Band bottom of a face-centred orthorhombic array of quantum dots with space group Fddd

A particle in the infinite continuum has H = −∇²/(4π²) + V. The cell is spanned by perpendicular vectors of lengths 1, 1.25 and 1.5, with extra translations (0, 1/2, 1/2), (1/2, 0, 1/2) and (1/2, 1/2, 0). With centres in fractional coordinates, V = −20 in balls of radius 0.1 centred at (0.05, 0, 0.3), (0.05, 1/4, 0.95), (0.2, 0, 0.95), (0.2, 1/4, 0.3), (0.3, 0, 0.55), (0.3, 1/4, 0.7), (0.45, 0, 0.2) and (0.45, 1/4, 0.05); and V = 0 elsewhere. Bound its least energy E₀.

Bounds are rounded outwards (lower ones down, upper ones up), and each term in a sum's upper bound is rounded up. Percentage widths come from the printed numbers.

The balls fill f = 32×(4π/3)×0.1³/1.875 ≈ 0.071489 of the cell. So ⟨V⟩ ≈ −1.4298, its variance is σ² ≈ 26.551, and −20 ≤ E₀ ≤ −1.42. Wave vectors are listed in the reciprocal basis, so exp(2πi G·r) is periodic for integers G = (h, j, l) that are all even or all odd, and |G|² = h² + 0.64j² + (4/9)l². The ground state is periodic, and every wave but the constant has kinetic energy t = |G|² ≥ 16/9. Temple's bound fails, since 16/9 − 20 doesn't exceed ⟨V⟩. Capping all those t at 16/9 lowers H to 16/9 + V minus 16/9 times the projector on the constant. So E is a lower bound if 16/9 + V − E is positive, with harmonic mean at least 16/9. At E = −18.37 that mean is 1/(0.071489/(16/9 − 1.63) + 0.928511/(16/9 + 18.37)) ≈ 1.887.

The Fourier coefficients are V(G) = V f F S, where F = 3(sin x − x cos x)/x³ at x = 2π|G| × radius, and S is the mean of exp(−2πi G·r) over the centres. Let w sum |V(G)|² over a set of equivalent G, so that by Parseval the w total σ². Among the first shells, it vanishes for (0, 0, 2), (1, 1, 1), (0, 2, 0), (2, 0, 0), (0, 2, 2) and (2, 2, 0). Off the constant, H ≥ t − 20, so by the Schur complement any E below −164/9 with Σ w/(t − 20 − E) ≤ ⟨V⟩ − E is a lower bound. Try E = −18.23, with F and w calculated from unrounded values:

G | count | t | x | F | S | w | w/(t − 1.77) ≤
(1, 1, 3) | 8 | 5.64 | 1.49 | 0.794 | 0.476 | 2.333 | 0.603
(2, 0, 2) | 4 | 52/9 | 1.51 | 0.790 | 0.345 | 0.609 | 0.152

The remaining 23.61, or 89% of σ², has t ≥ 64/9 and adds at most 4.421. The total, 5.176, is under ⟨V⟩ − E ≥ 16.800, so E₀ ≥ −18.23, which beats −18.37.

In real space, cut out a ball of radius 0.173 around each dot, with a free (Neumann) wall, which can only lower the energy. These don't overlap, and H ≥ 0 between them. At E = −8.37 the radial solution sin(qr)/r has q ≈ 21.427, no node, and u′/u ≈ −23.79 at r = 0.1. The outer solution, with decay rate 18.18 and no slope at the wall, has the lower value −23.83 there. Joined, they make a positive u with Hu ≥ Eu, so E₀ ≥ −8.37, which is better than −18.23.

Now keep all waves below t = Λ, and write [g] for a function's matrix in them. Schur's bound subtracts ([V²] − [V]²)/(Λ − 20 − E) from [V]. Capping the kinetic energy at Λ replaces [V] by [1/(Λ + V − E)]⁻¹ − Λ + E, since a positive g is at least [1/g]⁻¹. Either way, E is a lower bound if t plus that matrix has no eigenvalue below E.

waves | Λ | Ritz (upper) | Schur | capped | width/(⟨V⟩ − E₀) | time
1 | 16/9 | −1.42 | −19.68 | −18.37 | 281% | 3 ms
13 | 4 | −1.42 | −18.53 | −16.35 | 248% | 4 ms
53 | 9.67 | −3.06 | −16.94 | −12.31 | 153% | 8 ms
155 | 18.6 | −5.44 | −12.79 | −9.42 | 66% | 31 ms
399 | 34.8 | −7.13 | −8.79 | −8.15 | 17% | 0.2 s
997 | 64.0 | −7.46 | −7.87 | −7.80 | 5.6% | 2.4 s

So −7.80 ≤ E₀ ≤ −7.46. The table's percentages take ⟨V⟩ − E₀ as 6.0302. From 155 waves on, the width falls about as Λ^−2.0. The Ritz state has kinetic energy 7.3, and 74% of its weight in the balls, which fill 7.1%.

Second-order perturbation theory has Σw/t ≈ 0.414 + 0.105, plus at most 3.321. Its energy, in [−5.27, −1.94], is provably too high.

At other strengths:

V scaled by | ⟨V⟩ | capped, one wave | E₀ from 399 waves
−1 | 1.43 | 0.11 | [0.568, 0.621]
0.25 | −0.36 | −3.41 | [−0.545, −0.523]
1 | −1.43 | −18.37 | [−8.15, −7.13]
4 | −5.72 | −78.36 | [−64.8, −57.2]